Rydberg blockade on a pair of butterflies linked at the bodies, at detuning Δ = 1

Among 8 atoms, the blockaded pairs are 1–2, 1–3, 1–4, 1–5, 2–3, 2–4, 2–6, 5–6, 5–7, 5–8, 6–7, 6–8. No such pair may be doubly excited. In units of half the Rabi frequency, H = −Σ σˣᵢ − Δk on the allowed configurations, where k counts excited atoms and Δ = 1. Bound the lowest energy E₀.

Bounds, including those on Hψ/ψ, ⟨k⟩ and the cliques' levels, are rounded outwards (lower ones down, upper ones up). Widths come from the printed bounds.

Keeping the blockade only inside the cliques {1,2,4}, {3}, {5,6,8}, {7} enlarges the space, which can only lower the energy. Each clique is then a superatom whose drive grows as √size, with lowest level −(1 + √(1 + 4×3))/2 > −2.303 and −(1 + √(1 + 4×1))/2 > −1.619, so E₀ ≥ −2×2.303 − 2×1.619 = −7.844.

Off-diagonal elements are ≤ 0, so E₀ ≥ min Hψ/ψ for any ψ > 0 (Barta). The N(k) configurations with k excitations leave at most F(k) atoms free to be excited. Take ψ = 1ᵏ. Then Hψ/ψ (last column) is lowest for an excited set that leaves the most free:
k | N | such a set | its free atoms | F | −k − k − F ≥
0 | 1 | {} | {1…8} | 8 | −8
1 | 8 | {3} | {4…8} | 5 | −7
2 | 16 | {3,4} | {5,6,7,8} | 4 | −8
3 | 8 | {3,4,7} | {8} | 1 | −7
4 | 1 | {3,4,7,8} | {} | 0 | −8
So this ψ gives E₀ ≥ −8.00. From above, ψ = 1.2ᵏ weights the rows by N×1.44ᵏ ≈ 1, 11.5, 33.2, 23.9, 4.30. The unrounded weights give ⟨k⟩ ≥ 2.256, so E₀ ≤ −(1 + 2/1.2)⟨k⟩ ≤ −6.01.

Now let ψ be any function of k. Barta gives E₀ ≥ −7.47 if every ratio r(k) = ψ(k+1)/ψ(k) has F(k)r(k) ≤ 7.47 − k − k/r(k−1). Rounding each down:
  r(0) = 7.47/8 → 0.9337
  r(1) = (7.47 − 1 − 1/0.9337)/5 → 1.0797
  r(2) = (7.47 − 2 − 2/1.0797)/4 → 0.9044
  r(3) = (7.47 − 3 − 3/0.9044)/1 → 1.1528
and finally 7.47 − 4 − 4/1.1528 ≈ 0.00019 ≥ 0. This is a tridiagonal eigenproblem with squared off-diagonals (k+1)F(k) = 8, 10, 12, 4. Rayleigh's upper bound replaces F(k) by its mean (k+1)N(k+1)/N(k), giving 8, 2²×16/8 ≈ 8.00, 3²×8/16 ≈ 4.50, 4²×1/8 ≈ 2.00.

Or each excited atom brings its own factor:
atoms | neighbours | factor | true occupation ≈
3, 4, 7, 8 | 3: {1,2} | 1.34 | 0.64
1, 2, 5, 6 | 1: {2,3,4,5} | 0.4 | 0.02
Of the 34 configurations, none is worse than the first of these three:
  {2,5} excited, none free: −2 − 2/0.4 ≥ −7.000
  {3,4,5} excited, none free: −3 − 2/1.34 − 1/0.4 ≥ −6.993
  {3,4,7,8} excited, none free: −4 − 4/1.34 ≥ −6.986
So E₀ ≥ −7.000, against −8.00 with one factor.

Barta's and Rayleigh's bounds, each optimized separately, with parameters counted after symmetry and widths relative to the 2.64219 that driving provably gains below −4:
  ψ(k), from the two tridiagonal eigenvalues (4 parameters): [−7.4699, −6.1351], 51%
  a factor per excited atom (2 parameters): [−6.9786, −6.6263], 13%
  × a function of k (5 parameters): [−6.8434, −6.6313], 8.0%
  × a factor per free atom (6 parameters): [−6.6526, −6.6421], 0.40%
  × second-neighbour pair factors (9 parameters): [−6.64220, −6.64219], <0.001%
  eigenvector (all 34 configurations): [−6.64220, −6.64219]

Elsewhere ψ(k) gives [−1.74, −1.66] at Δ = −4, [−5.30, −4.34] at Δ = 0, [−10.24, −9.06] at Δ = 2 and [−80.21, −80.10] at Δ = 20. For large Δ the ends approach −4Δ − 4/Δ and −4Δ − 2.00/Δ.